Temple's inequality by Wick ordering in two dimensions

(a) A particle in two dimensions has H = −∇² + V with V = x⁴/2 + x²y²/4 + y⁴/5 + x² (ħ²/2m = 1). E₀ is its lowest energy. Enclose E₀ from the mean and variance of H in a Gaussian.
(b) As in (a), with V = x⁴/2 + x²y²/4 + y⁴/5 + x² + y².
(c) As in (a), with V = x⁴/2 + x²y²/4 + y⁴/5 + x² + 4y².

Bounds are rounded outwards (lower ones down, upper ones up), and energy variances are rounded up. Gaps and percentages come from the rounded numbers as printed.

(a) The ground state is unchanged by every reversal of coordinates that keeps V; let E₁ be the next such level. With V₀ = x² + y²,
  V − V₀ = (1/2)(x² + y²/4)² + (27/160)(y² − 80/27)² − 40/27
V₀'s first such excited state is the one that grows as x² times its Gaussian, at 1 + 1 + 2 + 2 = 6, so E₁ ≥ 6 − 40/27 > 9/2 = ρ. If E₁ ≥ ρ, then (H − E₀)(H − ρ) ≥ 0, so a state of mean energy η < ρ and variance σ² gives Temple's bounds η − σ²/(ρ − η) ≤ E₀ ≤ η.

If a Gaussian φ² gives x the variance α, the Wick powers :x²: = x² − α, :x³: = x³ − 3αx and :x⁴: = x⁴ − 6αx² + 3α² are orthogonal, with ⟨(:xⁿ:)²⟩ = n!αⁿ. Mixed powers are their products. In them, the constant term of Hφ/φ is η and the rest gives σ².

Take φ = e^(−x² − y²/2), with variances (1/4, 1/2). Then
  Hφ/φ = x⁴/2 + x²y²/4 + y⁴/5 − 3x² − y² + 3
    = (1/2):x⁴: + (1/4):x²y²: + (1/5):y⁴: − (17/8):x²: − (27/80):y²: + 81/40
  σ² = (1/2)²(3/32) + (1/4)²(1/16) + (1/5)²(3/2) + (17/8)²(1/8) + (27/80)²(1/2) ≤ 0.709
with 80% of that from :x²:. So η = 81/40 and E₀ ≥ 81/40 − 0.709/(9/2 − 81/40) = 34423/19800 > 1.738.

Take φ = e^(−3x²/4 − y²/2), with variances (1/3, 1/2). Then
  Hφ/φ = x⁴/2 + x²y²/4 + y⁴/5 − 5x²/4 − y² + 5/2
    = (1/2):x⁴: + (1/4):x²y²: + (1/5):y⁴: − (1/8):x²: − (19/60):y²: + 233/120
  σ² = (1/2)²(8/27) + (1/4)²(1/9) + (1/5)²(3/2) + (1/8)²(2/9) + (19/60)²(1/2) ≤ 0.195
with 38% of that from :x⁴:. So η = 233/120 and E₀ ≥ 233/120 − 0.195/(9/2 − 233/120) = 68723/36840 > 1.865.

So 1.865 ≤ E₀ ≤ 1.942, a gap of 4.0% of the zero-point energy. Numerically (uncertified) E₀ ≈ 1.9140. On the same scale the lower bounds 1.738 and 1.865 miss it by 9.2% and 2.6%, and the upper bounds 2.025 and 1.942 by 5.8% and 1.5%.

(b) With V₀ = 9x²/4 + 9y²/4,
  V − V₀ = (1/2)(x² + y²/4 − 5/4)² + (27/160)(y² − 25/9)² − 25/12
V₀'s first such excited state is the one that grows as x² times its Gaussian, at 3/2 + 3/2 + 3 + 3 = 9, so E₁ ≥ 9 − 25/12 > 69/10 = ρ.

Take φ = e^(−3x²/4 − 3y²/4), with variances (1/3, 1/3). Then
  Hφ/φ = x⁴/2 + x²y²/4 + y⁴/5 − 5x²/4 − 5y²/4 + 3
    = (1/2):x⁴: + (1/4):x²y²: + (1/5):y⁴: − (1/6):x²: − (23/30):y²: + 437/180
  σ² = (1/2)²(8/27) + (1/4)²(4/81) + (1/5)²(8/27) + (1/6)²(2/9) + (23/30)²(2/9) ≤ 0.226
with 58% of that from :y²:. So η = 437/180 and E₀ ≥ 437/180 − 0.226/(69/10 − 437/180) > 2.3772.

Take φ = e^(−3x²/4 − 2y²/3), with variances (1/3, 3/8). Then
  Hφ/φ = x⁴/2 + x²y²/4 + y⁴/5 − 5x²/4 − 7y²/9 + 17/6
    = (1/2):x⁴: + (1/4):x²y²: + (1/5):y⁴: − (5/32):x²: − (11/45):y²: + 2311/960
  σ² = (1/2)²(8/27) + (1/4)²(1/16) + (1/5)²(243/512) + (5/32)²(2/9) + (11/45)²(9/32) ≤ 0.12
with 62% of that from :x⁴:. So η = 2311/960 and E₀ ≥ 2311/960 − 0.12/(69/10 − 2311/960) > 2.3805.

So 2.3805 ≤ E₀ ≤ 2.4073, a gap of 1.1% of the zero-point energy. Numerically (uncertified) E₀ ≈ 2.39555. On the same scale the lower bounds 2.3772 and 2.3805 miss it by 0.77% and 0.63%, and the upper bounds 2.4278 and 2.4073 by 1.3% and 0.49%.

(c) With V₀ = 9x²/4 + 4y²,
  V − V₀ = (1/2)(x² + y²/4 − 5/4)² + (27/160)(y² + 25/27)² − 25/27
V₀'s first such excited state is the one that grows as x² times its Gaussian, at 3/2 + 2 + 3 + 3 = 19/2, so E₁ ≥ 19/2 − 25/27 > 17/2 = ρ.

Take φ = e^(−3x²/4 − y²), with variances (1/3, 1/4). Then
  Hφ/φ = x⁴/2 + x²y²/4 + y⁴/5 − 5x²/4 + 7/2
    = (1/2):x⁴: + (1/4):x²y²: + (1/5):y⁴: − (3/16):x²: + (23/60):y²: + 397/120
  σ² = (1/2)²(8/27) + (1/4)²(1/36) + (1/5)²(3/32) + (3/16)²(2/9) + (23/60)²(1/8) ≤ 0.106
with 70% of that from :x⁴:. So η = 397/120 and E₀ ≥ 397/120 − 0.106/(17/2 − 397/120) > 3.2879.

So 3.2879 ≤ E₀ ≤ 3.3084, a gap of 0.62% of the zero-point energy. Numerically (uncertified) E₀ ≈ 3.29894. On the same scale the lower bound misses it by 0.33%, and the upper by 0.29%.